Weighted cluster bounds for the spinless t–V model on a chain with triangles, four-rings and four sites per cell at n = 1/2

Spinless fermions move on an infinite one-dimensional lattice with sites A, B, C and D in each cell. Each cell's bonds, with the far end's cell offset in brackets, are of five types:
  α: A–C, A–D
  β: B–C, B–D(1)
  γ: C–D
  δ: C–D(1)
  ζ: D–C(1)
Coordination numbers are 2 for A and B, and 5 for C and D.

  H = Σ_bonds [−t T_ij + V q_i q_j],

with T_ij = c†_i c_j + h.c. and q_i = n_i − ½. Here t = 1 and V = 0.5. There are n = 1/2 fermions per site, or 2 per cell, and e is the ground-state energy per site. How well do clusters of 2 to 14 sites bound e from below?

Bounds are rounded outwards (lower ones down, upper ones up), and a tiny safety margin can shift even round values. Unless stated otherwise, gaps and percentages come from the printed numbers.

Single bonds. First write H as a sum of two-site operators h.
  α, 2 per cell (1 = A, 2 = C): h = −T_12 + 0.5 q_1 q_2. With N = 0 to 2 fermions the lowest levels are 0.125, −1.125 and 0.125.
  β, 2 per cell (1 = B, 2 = C): the same h as α.
  γ, 1 per cell (1 = C, 2 = D): the same h as α.
  δ, 1 per cell (1 = C, 2 = D): the same h as α.
  ζ, 1 per cell (1 = D, 2 = C): the same h as α.
The minima add, so e ≥ [2 × (−1.125) + 2 × (−1.125) − 1.125 − 1.125 − 1.125]/4 ≥ −1.9688.

Upper bounds come from trial states. Uncorrelated sites, filled at random, have energy 0. A Hartree–Fock state with about equal densities on equivalent sites gives e ≤ −0.8410. Matrix-product states of bond dimension 16 and 40 give e ≤ −0.8422 and −0.8424. A gap is the distance from a lower bound to −0.8424, relative to the energy 0.8424 gained over the uncorrelated sites.

Anderson's clusters. Averaging a ground state over the lattice's symmetries keeps its energy and gives equivalent terms equal means. The equivalent sites are C ~ D. So if a cluster operator h has the same total coefficient, for each type of term, as one cell of H − μ Σ q_i, then 4e = ⟨h⟩, which is at least the lowest level λ of h over all sectors of particle number. Each bound has its own best μ, and a cluster's means refer to a mixture of the lowest states of h with the right density. Several clusters (I, II, …) may share h, and then their λ add. In equal sharing, each of them counts once for every symmetric copy that it has per cell. The table gives the lower bound on e when each total is shared equally, and when the shares are optimized. Sites are named by position, so B1 is site B of cell 1.
row | sites | shape | bonds | largest sector | equal weights | optimized | gap | seconds
(a) | A0 C0 D0; B0 C0 D1; C0 D0 C1 | triangle; triangle; path | 2α 1γ; 2β 1δ; 1γ 1ζ | 3 | −1.2735 | −1.0871 | 29% | <0.1
(b) | A0 C0 D0; B0 C0 D1; A0 D0 C1 | triangle; triangle; path | 2α 1γ; 2β 1δ; 1α 1ζ | 3 | −1.2695 | −1.0880 | 29% | <0.1
(c) | A0 B0 C0 D0; C0 D0 C1 D1 | triangle, one dangling site; 4-ring | 2α 1β 1γ; 2γ 1δ 1ζ | 6 | −1.4502 | −1.3327 | 58% | <0.1
(d) | A0 B0 C0 D0; B0 C0 D1 C2 | triangle, one dangling site; triangle, one dangling site | 2α 1β 1γ; 2β 1δ 1ζ | 6 | −1.1636 | −0.9921 | 18% | <0.1
(e) | A0 B0 C0 D0 D1; B0 C0 D0 C1 D1 | two triangles; triangle, 4-ring | 2α 2β 1γ 1δ; 2β 2γ 1δ 1ζ | 10 | −1.1036 | −1.0573 | 26% | 0.1
(f) | A0 B0 C0 D0 D1; B0 A1 C1 D1 C2 | two triangles; triangle, two dangling sites | 2α 2β 1γ 1δ; 2α 1β 1γ 1ζ | 10 | −1.1118 | −0.9583 | 14% | <0.1
(g) | A0 B0 C0 D0 C1 D1 | two triangles, 4-ring | 2α 2β 2γ 1δ 1ζ | 20 | −1.0713 | −0.9802 | 16% | <0.1
(h) | B0 C0 A1 C1 D1 C2 | two triangles, one dangling site | 2α 2β 1γ 1δ 1ζ | 20 | −1.0493 | −0.8812 | 4.6% | <0.1
(i) | A0 B0 C0 D0 A1 C1 D1 | three triangles, 4-ring | 4α 2β 2γ 1δ 1ζ | 35 | −0.9856 | −0.9532 | 13% | <0.1
(j) | B0 C0 D0 A1 C1 D1 C2 | two triangles, 4-ring, one dangling site | 2α 2β 2γ 1δ 2ζ | 35 | −1.0090 | −0.8804 | 4.5% | 0.1
(k) | A0 B0 C0 D0 A1 B1 C1 D1 | three triangles, 4-ring, one dangling site | 4α 3β 2γ 1δ 1ζ | 70 | −0.9697 | −0.9351 | 11% | 0.2
(l) | A0 B0 C0 D0 A1 C1 D1 C2 | three triangles, 4-ring, one dangling site | 4α 2β 2γ 1δ 2ζ | 70 | −0.9677 | −0.8738 | 3.7% | 0.2
(m) | A0 B0 C0 D0 A1 B1 C1 D1 D2 | four triangles, 4-ring | 4α 4β 2γ 2δ 1ζ | 126 | −0.9413 | −0.8746 | 3.8% | 0.3
(n) | B0 C0 D0 A1 B1 C1 D1 C2 D2 | three triangles, two 4-rings | 2α 4β 3γ 2δ 2ζ | 126 | −0.9724 | −0.8667 | 2.9% | 0.2
(o) | A0 B0 C0 D0 A1 B1 C1 D1 C2 D2 | four triangles, two 4-rings | 4α 4β 3γ 2δ 2ζ | 252 | −0.9471 | −0.8631 | 2.5% | 0.7
(p) | A0 B0 C0 D0 A1 B1 C1 D1 A2 B2 C2 D2 | five triangles, two 4-rings, one dangling site | 6α 5β 3γ 2δ 2ζ | 924 | −0.9070 | −0.8601 | 2.1% | 2
(q) | A0 B0 C0 D0 A1 B1 C1 D1 A2 C2 D2 C3 | five triangles, two 4-rings, one dangling site | 6α 4β 3γ 2δ 3ζ | 924 | −0.9182 | −0.8560 | 1.6% | 2
(r) | A0 B0 C0 D0 A1 B1 C1 D1 A2 B2 C2 D2 C3 D3 | six triangles, three 4-rings | 6α 6β 4γ 3δ 3ζ | 3432 | −0.9138 | −0.8534 | 1.3% | 16
With equal weights (c), (n), (o) and (r) each lose to some smaller cluster. Optimized, (h) with 6 sites beats every equal-weight row. At equal size, optimized (h) beats (g) and (j) beats (i) despite having fewer bonds.

Number the sites as listed, from 1. Row (a) has bonds α 12 13, γ 23 in I, β 12 13, δ 23 in II and γ 12, ζ 23 in III. Its optimized weights, at μ = 1, round to
  h on I = −2(T_12 + T_13)/2 − 0.82 T_23 + (q_1 q_2 + q_1 q_3)/2 + 0.51 q_2 q_3 − q_1 − 1.63(q_2 + q_3)/2.
  h on II = −2(T_12 + T_13)/2 − T_23 + (q_1 q_2 + q_1 q_3)/2 + 0.5 q_2 q_3 − q_1 − 2(q_2 + q_3)/2.
  h on III = −0.18 T_12 − T_23 − 0.01 q_1 q_2 + 0.5 q_2 q_3 − 0.03 q_1 + 0.85 q_2 + 0.81 q_3.
With 0, 1, 2, … fermions the lowest levels are about 1.69, −1.577, −1.571, −0.94 on I; 1.87, −1.625, −1.625, −1.13 on II; −0.69, −1.148, −1.148, 0.94 on III. The proved minima give e ≥ [−1.5775 − 1.6251 − 1.1480]/4 ≥ −1.0877. A separate certificate, not shown, has less rounded coefficients, and its own minima over all particle numbers give −1.0871.

Row (g) has bonds α 13 14, β 23 26, γ 34 56, δ 36, ζ 45. Its optimized weights, at μ = 0.98, round to
  h = −0.68 T_13 − 1.32 T_14 − 1.02 T_23 − 0.98 T_26 − 0.98 T_34 − 0.02 T_56 − T_36 − T_45 + 0.32 q_1 q_3 + 0.68 q_1 q_4 + 0.64 q_2 q_3 + 0.36 q_2 q_6 + 0.64 q_3 q_4 − 0.14 q_5 q_6 + 0.5 q_3 q_6 + 0.5 q_4 q_5 − 0.98 q_1 − 0.98 q_2 − 1.5 q_3 − 0.1 q_4 + 0.64 q_5 − q_6.
The levels are about 2.83, −1.55, −3.918, −3.922, −3.920, −3.40, −1.09. The proved minimum gives e ≥ −3.9220/4 = −0.9805. A separate certificate with less rounded coefficients gives −0.9802.

Row (h) has bonds α 34 35, β 12 15, γ 45, δ 25, ζ 56. Its optimized weights, at μ = 0.37, round to
  h = −0.27 T_34 − 1.73 T_35 − 0.27 T_12 − 1.73 T_15 − T_45 − T_25 − T_56 + 0.15 q_3 q_4 + 0.85 q_3 q_5 + 0.15 q_1 q_2 + 0.85 q_1 q_5 + 0.5 q_4 q_5 + 0.5 q_2 q_5 + 0.5 q_5 q_6 − 0.37 q_3 − 0.37 q_1 − 0.19 q_2 − 0.19 q_4 − 0.46 q_5 + 0.1 q_6.
The levels are about 1.61, −2.93, −3.528, −3.525, −3.491, −3.47, 0.13. The proved minimum gives e ≥ −3.5284/4 = −0.8821. A separate certificate with less rounded coefficients gives −0.8812.

Row (n) has bonds α 46 47, β 12 17 56 59, γ 23 67 89, δ 27 69, ζ 36 78. In its certificate, at μ = 0.19, h is the sum over rows of the coefficient times the average of the operators.
operators | equal share | mean at equal shares (uncertified) | optimized coefficient, rounded
T_ij on β bonds, total −2:
  T_12, T_59 | 1/2 | 0.78 | −0.13
  T_17, T_56 | 1/2 | 0.40 | −1.87
T_ij on γ bonds, total −1:
  T_23, T_89 | 2/3 | 0.51 | −0.01
  T_67 | 1/3 | 0.15 | −0.99
q_i q_j on β bonds, total 1:
  q_1 q_2, q_5 q_9 | 1/2 | −0.15 | 0.25
  q_1 q_7, q_5 q_6 | 1/2 | −0.04 | 0.75
q_i q_j on γ bonds, total 0.5:
  q_2 q_3, q_8 q_9 | 2/3 | −0.08 | 0.01
  q_6 q_7 | 1/3 | 0.004 | 0.49
q_i on C and D, total −0.38:
  q_2, q_9 | 1/3 | −0.02 | −0.14
  q_3, q_8 | 1/3 | 0.11 | 0.05
  q_6, q_7 | 1/3 | −0.04 | −0.29
The terms that leave no choice add −2(T_46 + T_47)/2 − (T_27 + T_69)/2 − (T_36 + T_78)/2 + (q_4 q_6 + q_4 q_7)/2 + 0.5(q_2 q_7 + q_6 q_9)/2 + 0.5(q_3 q_6 + q_7 q_8)/2 − 0.19 q_4 − 0.19(q_1 + q_5)/2.
The levels are about 1.25, −2.04, −3.23, −3.432, −3.466, −3.468, −3.468, −3.459, −1.89, 0.49. The proved minimum gives e ≥ −3.4685/4 ≥ −0.8672. A separate certificate with less rounded coefficients gives −0.8667. Equal weights let ⟨T_12⟩ exceed ⟨T_17⟩ by 0.38, and the optimum brings both to about 0.62.

Reweighting (n) gains 0.1057, or 81% of its gap at equal weights. By the unrounded bounds of separate runs, reweighting only T_ij gives 88% of that gain, only q_i q_j gives 48% and only q_i gives 8%. Reweighting all but T_ij gives 52%, all but q_i q_j gives 96% and all but q_i gives 98%.

The gap 0.0243 of (n) splits among the terms of H by the difference of their uncertified means:
term | coefficient per site | mean in the bound | in the best trial state | part of the gap
T_ij on α bonds | −0.5 | 0.5293 | 0.5816 | −0.026
T_ij on β bonds | −0.5 | 0.6245 | 0.5625 | 0.031
T_ij on γ bonds | −0.25 | 0.3073 | 0.2940 | 0.003
T_ij on δ bonds | −0.25 | 0.3010 | 0.3057 | −0.001
T_ij on ζ bonds | −0.25 | 0.3347 | 0.2737 | 0.015
q_i q_j on α bonds | 0.25 | −0.0772 | −0.0895 | −0.003
q_i q_j on β bonds | 0.25 | −0.0988 | −0.0855 | 0.003
q_i q_j on γ bonds | 0.125 | −0.0259 | −0.0204 | 0.001
q_i q_j on δ bonds | 0.125 | −0.0201 | −0.0223 | −0.0003
q_i q_j on ζ bonds | 0.125 | −0.0334 | −0.0241 | 0.001

Result: −0.8534 ≤ e ≤ −0.8424, a gap of 1.3%. The lower bound comes from row (r), by a separate certificate that is not shown.